Gap of a valence-bond solid of spin 5/2

An infinite chain repeats the sites A, B, of spins 5/2, 5/2. H = Σhᵢ has 3P(5) on AB and 3P(2) + P(3) + P(4) + P(5) on BA, where P(J) projects two neighbours on total spin J. Bound the bulk gap Δ.

All bounds are rounded outwards (lower ones down, upper ones up). The percentage width comes from the printed bounds, as does the percentage after “at least”, which is rounded down.

The ground state Ω has n = 1, 4 spin-½ singlets on AB, BA, which caps J at 4, 1, and is unique by the AKLT argument. With x = Sᵢ·Sᵢ₊₁:
AB: J = 0, 1, 2, 3, 4, 5 has x = −35/4, −31/4, −23/4, −11/4, 5/4, 25/4, so h = (4x + 35)(4x + 31)(4x + 23)(4x + 11)(4x − 5)/38707200
BA: J = 0, 1, 2, 3, 4, 5 has x = −35/4, −31/4, −23/4, −11/4, 5/4, 25/4, so h = −(4x + 35)(4x + 31)(704x³ − 3536x² − 7068x + 8505)/6451200

Upper bounds. The single mode ΣuᵢSᵢᶻΩ is orthogonal to Ω. Sᵢᶻ raises a bond's total spin J by at most 1, so the bond costs K|uᵢ − uᵢ₊₁|², with K the product of the top J's probability, the mean squared matrix element and the first penalty. Correlations are ⟨SᵢᶻSⱼᶻ⟩ = (Sᵢ+1)(Sⱼ+1)/3 times −n/(n+2) for each bond between.
bond | J: probability | squared element | K | −n/(n+2)
AB | 0: 1/15, 1: 14/75, 2: 4/15, 3: 7/25, 4: 1/5 | 4 → 5: 55/108 | 11/36 | −1/3
BA | 0: 5/12, 1: 7/12 | 1 → 2: 16/9 | 28/9 | −2/3
For uᵢ = (−1)ⁱ a cell has energy 41/3 and squared norm 21, so Δ ≤ 41/63. Optimizing a plane wave that alters Ω's matrix-product tensors on 1, 2, 3 sites (13, 112, 368 parameters, 0.9 s) gives Δ ≤ 0.491, 0.384, 0.364 at a phase per cell of 0. On 2 sites, waves with Sᶻ = 0, 1, 2 give 0.384, 0.384, 0.923.

On three sites the penalized spins of the two bonds overlap by 6j symbols. The lowest sectors of h₁ + h₂ with several states in which both bonds can be penalized:
sites | total spin | bond spins | overlaps | least nonzero level
ABA | 5/2 | 5 × 2,3,4,5 | [[5√55/84,5√77/252,√11/84,1/252]] | (E − 1)²(392E³ − 2744E² + 5155E − 2728) = 0, E = 0.9224
ABA | 7/2 | 5 × 2,3,4,5 | [[5√33/42,√77/21,1/7,1/42]] | (E − 1)²(98E³ − 686E² + 1000E − 297) = 0, E = 0.4010
ABA | 9/2 | 5 × 2,3,4,5 | [[√3003/84,√65/12,√91/28,1/12]] | 1
ABA | 11/2 | 5 × 3,4,5 | [[√182/18,√14/6,2/9]] | 1
ABA | 13/2 | 5 × 4,5 | [[√3/2,1/2]] | 1
BAB has the same least levels as ABA.
Over all sectors, listed or not, the nonzero levels are at least 0.4009 on ABA and BAB. As H² ≥ Σ(hᵢ + hᵢ₊₁)² − Σhᵢ², and h² is at most its largest weight times h, H² ≥ γH holds with γ, set by AB, equal to 0.4009 + 0.4009 − 3, which is not positive.

Lower bounds. Let εₘ be the least nonzero level of m consecutive terms with open ends. Terms more than 1 apart commute, so their products are ≥ 0, and ‖h‖ ≤ 3. Squaring the block and adding its translates, as Knabe did, then gives Δ ≥ (mεₘ − 3)/(m − 1), which no length below makes positive. More flexibly, a semidefinite program makes Σᵢⱼhᵢhⱼ/(m − |i − j|) − γΣhᵢ/m + Y⊗1 − 1⊗Y ≥ 0 on the block, where Y acts on the excited states of m − 1 terms, within each total spin. Over all translates Y cancels and only distant products are missing, so H² ≥ γH and Δ ≥ γ.
m | largest matrix | εₘ ≥ | its total spin and sites | unknowns in Y | γ | seconds
2 | 6 | 0.4009 | 7/2, ABA | 5 | fails (≈ −1.6) | 0.05
3 | 24 | 0.3455 | 2, ABAB | 118 | 0.0441 | 0.4
4 | 120 | 0.3950 | 7/2, ABABA | 2701 | 0.304 | 9

What mattered at m = 3. Each version of that inequality is limited by a worst block state (uncertified), whose products at distance 0, 1, … add up to about the best γ, in units of its energy. With Y = 0 it has 23.6, 52.8, 23.6% of its energy on successive terms, whereas Y forces equal shares, on average over where the block starts.
version | % of its energy in the leading parts of h | products by distance | γ
Y = 0 | BA(2): 49, AB(5): 47, BA(4): 3, BA(3): 1, the rest: <1 | 2.928, −3.550, 0.109 | none
no products beyond distance 1 | AB(5): 46, BA(2): 37, BA(3): 15, BA(4): 2, the rest: <1 | 2.671, −3.710 | none
full | AB(5): 48, BA(2): 36, BA(3): 15, BA(4): 1, the rest: <1 | 2.6814, −2.9451, 0.3078 | 0.0441

So 0.304 ≤ Δ ≤ 0.364, a width of 16% of the upper bound. The bound from the best explicit u above is too high by at least 78%.